Fermions at fillings 3/8, 1/2 and 3/5 of the lowest Landau level, with V₁ = 1, V₅ = 0.5 and V₇ = 0.5

Spin-polarized fermions on the infinite plane are confined to the lowest Landau level, with ν particles per flux quantum. A pair with relative angular momentum m costs Vₘ, with V₁ = 1, V₅ = 0.5 and V₇ = 0.5, and all others zero. We bound e, the least energy per particle, in this projected model.

Bounds are rounded outwards: lower ones down, and upper ones (the trial states' energies) up. Gaps and percentages come from the printed numbers.

The guiding centres Rⱼ have a structure factor s = ⟨|Σⱼ exp(ik·Rⱼ)|²⟩/N ≥ 0, averaged over angles and without the mean density's peak. Write x = k² and [f] = ∫s f exp(−x/2) dx. A particle has on average aₘ = 2ν − 2(−1)ᵐ + [Lₘ] ≥ 0 partners of relative angular momentum m, with Laguerre's Lₘ(x). The statistics make aₘ = 0 for even m. Pairs of holes can't be negative in number either, so aₘ ≥ 8 − 4/ν for odd m. With U = L₁ + 0.5L₅ + 0.5L₇ = 2 − 7x + (31/4)x² − (15/4)x³ + (5/6)x⁴ − (11/120)x⁵ + (7/1440)x⁶ − (1/10080)x⁷, e = ½ΣVₘaₘ = 2ν + 2 + [U]/2. Since s ≥ 0, any W ≤ U has [W] ≤ [U]. A certificate is a W whose moment the constraints bound from below. Interval arithmetic proves each inequality for all x > 0.

Those are the pair constraints. For three-fermion operators O, ⟨O†O + OO†⟩ ≥ 0 gives matrix conditions on the same unknowns. T2 is for a pair with odd m and a hole with angular momentum j about it, up to some m + j. Its diagonal is aₘ/4 + [ψ] ≥ 1, where ψ = 2(i!/(i + l)!) xˡ Lᵢ⁽ˡ⁾(x)² exp(−x/2), i = min(m, j) and l = |m − j|. T1 is for three particles, up to some total angular momentum, and starts with 3a₁ + a₃ ≥ 16 − 16/(3ν).

ν = 3/8. No short certificate was found that gains much.

ν = 1/2. Use T2 for m = 1 and j = 5, with ψ = (1/60)x⁴(5 − x)² exp(−x/2). The optimum with pair constraints alone violates it, with a₁/4 + [ψ] = 0.513.
W = −1.08L₀ + 0.9225L₁ − 0.7L₂ + 0.21L₃ − 0.47L₄ − 0.2L₆ + 0.5L₇ + 1.17ψ = −0.8175 − 0.5725x + 4.61x²/2 − 11.83x³/6 + 14.03x⁴/24 − 9.3x⁵/120 + 3.3x⁶/720 − 0.5x⁷/5040 + 1.17ψ ≤ U

x | 0.5 | 1 | 1.5 | 2 | 3.2 | 5.6 | 7 | 10
U | 0.0180 | −0.2536 | −0.1424 | −0.3016 | −2.418 | −5.229 | −3.104 | −7.286
W | −0.7206 | −0.3559 | −0.1517 | −0.3289 | −2.443 | −5.263 | −3.940 | −27.76

So [W] = −5.0575 + 0.5a₇ + 1.17(a₁/4 + [ψ] − 1) + 0.21(3a₁ + a₃ − 16/3), and e ≥ 3 − 2.52875 = 0.47125.

ν = 3/5. Take W = U.

So [W] = −56/15 + (a₁ − 4/3) + 0.5(a₅ − 4/3) + 0.5(a₇ − 4/3), and e ≥ 3.2 − 28/15 = 4/3.

Upper bounds come from Hartree–Fock states. Uniform occupation gives 2νΣVₘ, and each density wave adds its direct energy less its exchange. Laughlin's 1/p state has aₘ = 0 for m < p, so its energy is at most the largest that the constraints then allow. Each crystal starts as named and is iterated towards self-consistency, which changes its pattern where marked. Two crystals that converged poorly, and two with nearly the same aₘ as others, are left out.

State | ν = 3/8 | ν = 1/2 | ν = 3/5
uniform occupation | 1.500 | 2.00 | 2.40
stripes | 0.968 (period 3.2) | 1.54 (period 3.2) | 2.05 (period 3.2)
triangular Wigner crystal | 1.097 | 1.46 | 2.10 (of holes)
triangular crystal of 3-particle bubbles | 1.279 | – | 2.26 (of holes)
triangular crystal of 4-particle bubbles | 1.301 | – | 2.27 (of holes)
domains of Laughlin's 1/3 and 2/3 | 1.647 | 2.24 | 2.53
triangular crystal of 2-particle bubbles | – | 1.73 (relaxed to another pattern) | –

Optimized lower bounds follow, first from the pair constraints up to a given m, and last with one group of them left out.

Constraints | ν = 3/8 | ν = 1/2 | ν = 3/5 | Time
m ≤ 7 | 0 | 0.26 | 1.33 | 0.03 s
m ≤ 11 | 0 | 0.28 | 1.33 | 0.05 s
m ≤ 15 | 0 | 0.28 | 1.33 | 0.06 s
m ≤ 19 | 0 | 0.28 | 1.33 | 0.08 s
pairs and T1 to 15 | 0 | 0.81 | 1.39 | 0.2 s
pairs and T2 to 4 | 0 | 0.28 | 1.33 | 0.2 s
pairs and T2 to 10 | 0.165 | 0.92 | 1.53 | 0.6 s
pairs and T1 to 15 and T2 to 16 | 0.261 | 1.00 | 1.60 | 1.4 s
m ≤ 19 without aₘ ≥ 0 | −0.800 | 0.16 | 1.33 | –
m ≤ 19 without hole pairs | – | – | 0.92 | –

With gaps relative to the best trial energy:
At ν = 3/8, 0.261 ≤ e ≤ 0.968 (73%); T1 and T2 close 27% of the gap that pairs leave.
At ν = 1/2, 1.00 ≤ e ≤ 1.46 (32%); T1 and T2 close 61% of the gap that pairs leave.
At ν = 3/5, 1.60 ≤ e ≤ 2.05 (22%); T1 and T2 close 38% of the gap that pairs leave.

The first amplitudes at the relaxations' optima are uncertified, and 0 means under 0.0005. They're left out for ν = 3/8.

m | 1 | 3 | 5 | 7
ν = 1/2: aₘ with pair constraints | 0.40 | 4.53 | 0.35 | 0
with T1 and T2 | 0.84 | 3.27 | 1.48 | 0.88
in the best trial state | 1.17 | 2.58 | 1.99 | 1.50
ν = 3/5: aₘ with pair constraints | 1.33 | 4.14 | 1.33 | 1.33
with T1 and T2 | 1.47 | 3.42 | 1.98 | 1.51
in the best trial state | 1.89 | 2.77 | 2.28 | 2.13